Do 3sσ and 4dσ cross in NB¹¹⁺?

An electron in ℝ³ has H = −½Δ − 7/r_A − 5/r_B in atomic units, with A and B fixed R apart. In ξ = (r_A+r_B)/R and η = (r_B−r_A)/R, the level 3sσ has axial angular momentum m = 0, 2 nodes in ξ and no node in η, and 4dσ has m = 0, one node in ξ and 2 nodes in η (the names are those of the united atom). Are their energies E(R) ever equal?

Bounds are rounded outwards (lower ones down, upper ones up). The column "apart by at least" and the percentage come from the printed bounds.

3sσ starts from charge 12's 3s as −8 + (1120/9)R². At large R, 3sσ becomes A's n = 3 parabolic state with n₁ = 2, n₂ = 0, at −49/18. There it is about −49/18 − 5/R + 45/(7R²).
4dσ starts from charge 12's 4d as −9/2 − (3/2)R². 2sσ, 3pσ and 4dσ never cross, so at large R they end at −49/8 (n = 2 on A), −25/8 (n = 2 on B) and −49/18 (n = 3 on A), 4dσ with parabolic numbers n₁ = 1, n₂ = 1. There it is about −49/18 − 5/R.
These series put 3sσ lower at small R and 4dσ lower at large R.

With E = −2p²/R², 2r_Ar_B(H−E) is the sum of X = −∂(ξ²−1)∂ + p²(ξ²−1) − 12Rξ on ξ > 1 and Y = −∂(1−η²)∂ + p²(1−η²) − 2Rη on |η| < 1. 3sσ pairs X's third eigenvalue α with Y's lowest β, and 4dσ the second with the third. As α + β grows with p and vanishes at the level, a level is above a trial energy exactly when its α + β > 0 there. On Laguerre and Legendre series, X and Y are diagonal plus a sum of squares. Dropping the squares beyond a cut gives exact floors under α and β, and zeroing the coefficients beyond it gives ceilings.
At R = 0.6 and p = 1, 3sσ has α ≤ −0.7 and β ≤ 0.4, so α + β ≤ −0.3; 4dσ has α ≥ −6.1 and β ≥ 6.5, so α + β ≥ 0.4. So 3sσ < −2(1/0.6)² < 4dσ.
At R = 1 and p = 1.65, 3sσ has α ≥ 0.3 and β ≥ 0.8, so α + β ≥ 1.1; 4dσ has α ≤ −7.68 and β ≤ 7.43, so α + β ≤ −0.25. So 4dσ < −2(1.65/1)² < 3sσ.
Hence they cross between 0.6 and 1. At 1, cuts at N Laguerre and L Legendre terms give:
N | L | 4dσ | 3sσ | apart by at least | time
4 | 4 | [−6.04, −5.54] | [−5.08, −5.06] | 0.46 | 5 ms
4 | 6 | [−5.574, −5.571] | [−5.064, −5.062] | 0.507 | 5 ms

Bisecting [0.6, 1], with cuts that enclose each level to 1/30 of their difference before rounding:
R | 3sσ | 4dσ | lower | N, L (each the larger of the two levels')
0.8 | [−5.35, −5.34] | [−5.50, −5.49] | 4dσ | 4, 6
0.7 | [−5.53, −5.51] | [−5.39, −5.38] | 3sσ | 4, 6
0.75 | [−5.431, −5.430] | [−5.450, −5.449] | 4dσ | 5, 6
0.72 | [−5.484, −5.483] | [−5.415, −5.413] | 3sσ | 5, 6
0.74 | [−5.4482, −5.4479] | [−5.4384, −5.4381] | 3sσ | 5, 7
0.745 | [−5.4394, −5.4392] | [−5.4440, −5.4439] | 4dσ | 6, 7
0.742 | [−5.4447, −5.4445] | [−5.4406, −5.4405] | 3sσ | 6, 7
0.744 | [−5.4411, −5.4410] | [−5.4429, −5.4428] | 4dσ | 6, 7
A crossing lies in [0.742, 0.744], a range of 0.27%. The product RE falls as R grows, by the virial theorem, so the energy there is between 0.744×(−5.4411)/0.742 ≥ −5.456 and 0.742×(−5.4445)/0.744 ≤ −5.429, using long cuts for 3sσ's floor at 0.744 and its ceiling at 0.742.

There, uncertified, 3sσ has kinetic energy 4.14, ⟨ξ⟩ = 2.59 and ⟨η⟩ = 0.49 in its eigenfunctions of X and Y, and 4dσ has 6.29, 2.13 and −0.05, so the slopes differ by 2.15/0.742 ≈ 2.9. Both have m = 0, yet the non-crossing rule fails, because α is a further conserved quantity: about −0.538 for 3sσ and −6.78 for 4dσ.

Since RE falls, on a stretch [x, y] the difference 3sσ − 4dσ is at least (y × 3sσ's floor at y − x × 4dσ's ceiling at x)/y:
on [1.67, 2], (1.67×5.24 − 2×4.28)/2 ≥ 0.0954;
on [1.42, 1.67], (1.42×5.41 − 1.67×4.47)/1.67 ≥ 0.130;
on [1.23, 1.42], (1.23×5.51 − 1.42×4.65)/1.42 ≥ 0.122;
on [1.1, 1.23], (1.1×5.56 − 1.23×4.82)/1.23 ≥ 0.152;
on [1, 1.1], (1×5.57 − 1.1×4.95)/1.1 ≥ 0.113.
That excludes a crossing from 1 to 2.